Ternary alloy on the stacked honeycomb lattice: how to share the energy among clusters

The infinite stacked honeycomb lattice consists of the integer points (x, y, z) with x − y not divisible by 3, with metric R² = x² + xy + y² + 2z². Each site holds an atom X, Y or Z. An X or Y has the energy −μ, and a pair of them has V, labelled by its symmetry class and species. Z has no energy.

class | R² | example | pairs per site
1 | 1 | (1,0,0) to (0,1,0) | 3/2
2 | 2 | (1,0,0) to (1,0,1) | 1

Bound the ground-state energy per site, E₀, for (V₁_XX, V₁_YY, V₁_XY, V₂_XX, V₂_YY, V₂_XY, μ_X, μ_Y) = (3, 2, 3, 2, 1, −1, 5, 7), (5, 3, 4, −2, 2, 1, 9, 11) and (8, −3, −3, −3, 1, 2, 5, 1).

With θ and P the fractions of sites and of ordered pairs that hold those species, the energy per site is E = (3/2)V₁_XX P₁_XX + (3/2)V₁_YY P₁_YY + 3V₁_XY P₁_XY + V₂_XX P₂_XX + V₂_YY P₂_YY + 2V₂_XY P₂_XY − μ_X θ_X − μ_Y θ_Y. If a cluster's energy ε averages to E over its symmetry images, then E₀ ≥ min ε. Equal shares divide each coefficient by the number of such terms in the cluster. Optimized shares, from a linear program, move weight between terms that are congruent under the lattice's symmetries. Consistent marginals also allow differences of congruent products that are not in H, which average to zero too. Every bound is checked exactly on all states. The clusters need not be nested, and a site's letter also stands for its value.

sites | cluster | terms in θ_X, θ_Y, P₁_XX, P₁_YY, P₁_XY, P₂_XX, P₂_YY, P₂_XY | states up to symmetry
4 | a (1,0,0), b (0,1,0), c (1,0,1), d (0,1,1) | 4, 4, 2, 2, 4, 2, 2, 4 | 27
5 | a (1,−1,0), b (1,0,0), c (2,0,0), d (0,1,0), e (1,0,1) | 5, 5, 3, 3, 6, 1, 1, 2 | 90
6 | a (1,0,0), b (0,1,0), c (1,0,1), d (0,1,1), e (1,0,2), f (0,1,2) | 6, 6, 3, 3, 6, 4, 4, 8 | 216
8 | a (1,−1,0), b (1,0,0), c (2,0,0), d (0,1,0), e (1,−1,1), f (1,0,1), g (2,0,1), k (0,1,1) | 8, 8, 6, 6, 12, 4, 4, 8 | 771

The 4-site cluster can be checked by hand. The table below lists its states up to symmetry, with their sums of the terms in θ_X, θ_Y, P₁_XX, P₁_YY, P₁_XY, P₂_XX, P₂_YY, P₂_XY, and their energies.
For (3, 2, 3, 2, 1, −1, 5, 7), equal shares for (θ_X, θ_Y, P₁_XX, P₁_YY, P₁_XY, P₂_XX, P₂_YY, P₂_XY) are (−5/4, −7/4, 9/4, 3/2, 9/4, 1, 1/2, −1/2), which gives ε₁ ≥ −15/4.
For (5, 3, 4, −2, 2, 1, 9, 11), equal shares are (−9/4, −11/4, 15/4, 9/4, 3, −1, 1, 1/2), which gives ε₂ ≥ −11/2.
For (8, −3, −3, −3, 1, 2, 5, 1), equal shares are (−5/4, −1/4, 6, −9/4, −9/4, −3/2, 1/2, 1), which gives ε₃ ≥ −17/2.

abcd | sums of its terms | 4ε₁ | 4ε₂ | 4ε₃
ZZZZ | 0, 0, 0, 0, 0, 0, 0, 0 | 0 | 0 | 0
ZZZX | 1, 0, 0, 0, 0, 0, 0, 0 | −5 | −9 | −5
ZZZY | 0, 1, 0, 0, 0, 0, 0, 0 | −7 | −11 | −1
ZZXX | 2, 0, 1, 0, 0, 0, 0, 0 | −1 | −3 | 14
ZZXY | 1, 1, 0, 0, 1, 0, 0, 0 | −3 | −8 | −15
ZZYY | 0, 2, 0, 1, 0, 0, 0, 0 | −8 | −13 | −11
ZXZX | 2, 0, 0, 0, 0, 1, 0, 0 | −6 | −22 | −16
ZXZY | 1, 1, 0, 0, 0, 0, 0, 1 | −14 | −18 | −2
ZXXZ | 2, 0, 0, 0, 0, 0, 0, 0 | −10 | −18 | −10
ZXXX | 3, 0, 1, 0, 0, 1, 0, 0 | −2 | −16 | 3
ZXXY | 2, 1, 0, 0, 1, 0, 0, 1 | −10 | −15 | −16
ZXYZ | 1, 1, 0, 0, 0, 0, 0, 0 | −12 | −20 | −6
ZXYX | 2, 1, 0, 0, 1, 1, 0, 0 | −4 | −21 | −26
ZXYY | 1, 2, 0, 1, 0, 0, 0, 1 | −15 | −20 | −12
ZYZY | 0, 2, 0, 0, 0, 0, 1, 0 | −12 | −18 | 0
ZYXX | 2, 1, 1, 0, 0, 0, 0, 1 | −10 | −12 | 17
ZYXY | 1, 2, 0, 0, 1, 0, 1, 0 | −8 | −15 | −14
ZYYZ | 0, 2, 0, 0, 0, 0, 0, 0 | −14 | −22 | −2
ZYYX | 1, 2, 0, 0, 1, 0, 0, 1 | −12 | −17 | −12
ZYYY | 0, 3, 0, 1, 0, 0, 1, 0 | −13 | −20 | −10
XXXX | 4, 0, 2, 0, 0, 2, 0, 0 | 6 | −14 | 16
XXXY | 3, 1, 1, 0, 1, 1, 0, 1 | −2 | −13 | −3
XXYY | 2, 2, 1, 1, 0, 0, 0, 2 | −13 | −12 | 11
XYXY | 2, 2, 0, 0, 2, 1, 1, 0 | 0 | −16 | −34
XYYX | 2, 2, 0, 0, 2, 0, 0, 2 | −10 | −12 | −22
XYYY | 1, 3, 0, 1, 1, 0, 1, 1 | −11 | −15 | −20
YYYY | 0, 4, 0, 2, 0, 0, 2, 0 | −12 | −18 | −18

For (3, 2, 3, 2, 1, −1, 5, 7), take species X where 2x − 2y + 3z ≡ 1 mod 6; species Z for 5; otherwise species Y (4-site cell). Its moments (θ_X, θ_Y, P₁_XX, P₁_YY, P₁_XY, P₂_XX, P₂_YY, P₂_XY) are (1/4, 1/2, 0, 1/2, 0, 0, 0, 1/4), so E₀ ≤ −15/4. The table gives a lowest state of each cluster under equal shares, and its lower bounds. Gaps, in brackets, are relative to the ordering energy (a uniformly random configuration’s energy minus this one’s), −37/18 + 15/4 = 61/36. Consistent marginals gain nothing over optimized shares on these clusters. An entry “same” repeats the bound to its left.

sites | lowest state | equal | optimized
4 | ZXYY | −15/4 | same
5 | YZYYY | −28/5 (109%) | −15/4
6 | YYZXYY | −4 (15%) | −15/4
8 | XZXXYZYY | −21/4 (89%) | −15/4

So E₀ = −15/4. On 5 sites equal shares pick YZYYY, which, averaged over the cluster's symmetries, gives ⟨bʸ⟩ = 0 but ⟨eʸ⟩ = 1 (aˣ is 1 if a holds X, and otherwise 0), although these are congruent.

For (5, 3, 4, −2, 2, 1, 9, 11), take species X where x − y ≡ 2 mod 3; otherwise species Z (2-site cell). Its moments are (1/2, 0, 0, 0, 0, 1/2, 0, 0), so E₀ ≤ −11/2. Gaps, in brackets, are relative to the ordering energy, −34/9 + 11/2 = 31/18.

sites | lowest state | equal | optimized | marginals
4 | ZXZX | −11/2 | same | same
5 | YZYYY | −44/5 (192%) | −35/6 (19%) | −11/2
6 | ZXZXZX | −11/2 | same | same
8 | XZXXXZXX | −33/4 (160%) | −11/2 | same

So E₀ = −11/2. On 5 sites optimized shares still allow ZXZZX (1/3), XZXXY (1/3) and YYYYZ (1/3), which give ⟨aʸeˣ⟩ = 0 but ⟨aˣeʸ⟩ = 1/3.

For (8, −3, −3, −3, 1, 2, 5, 1), take species Y where x − y ≡ 1 mod 3; otherwise species X (2-site cell). Its moments are (1/2, 1/2, 0, 0, 1/2, 1/2, 1/2, 0), so E₀ ≤ −17/2. Gaps, in brackets, are relative to the ordering energy, −35/18 + 17/2 = 59/9. Consistent marginals gain nothing over optimized shares on these clusters.

sites | lowest state | equal | optimized
4 | XYXY | −17/2 | same
5 | YXYYX | −101/10 (24%) | −17/2
6 | XYXYXY | −17/2 | same
8 | XYXXXYXX | −21/2 (31%) | −17/2

So E₀ = −17/2. On 5 sites equal shares pick YXYYX, which gives ⟨aˣbʸ⟩ = 0 but ⟨aʸbˣ⟩ = 1.

The linear programs for the two largest clusters took 0.09 s on 6 sites and 0.2 s on 8 sites.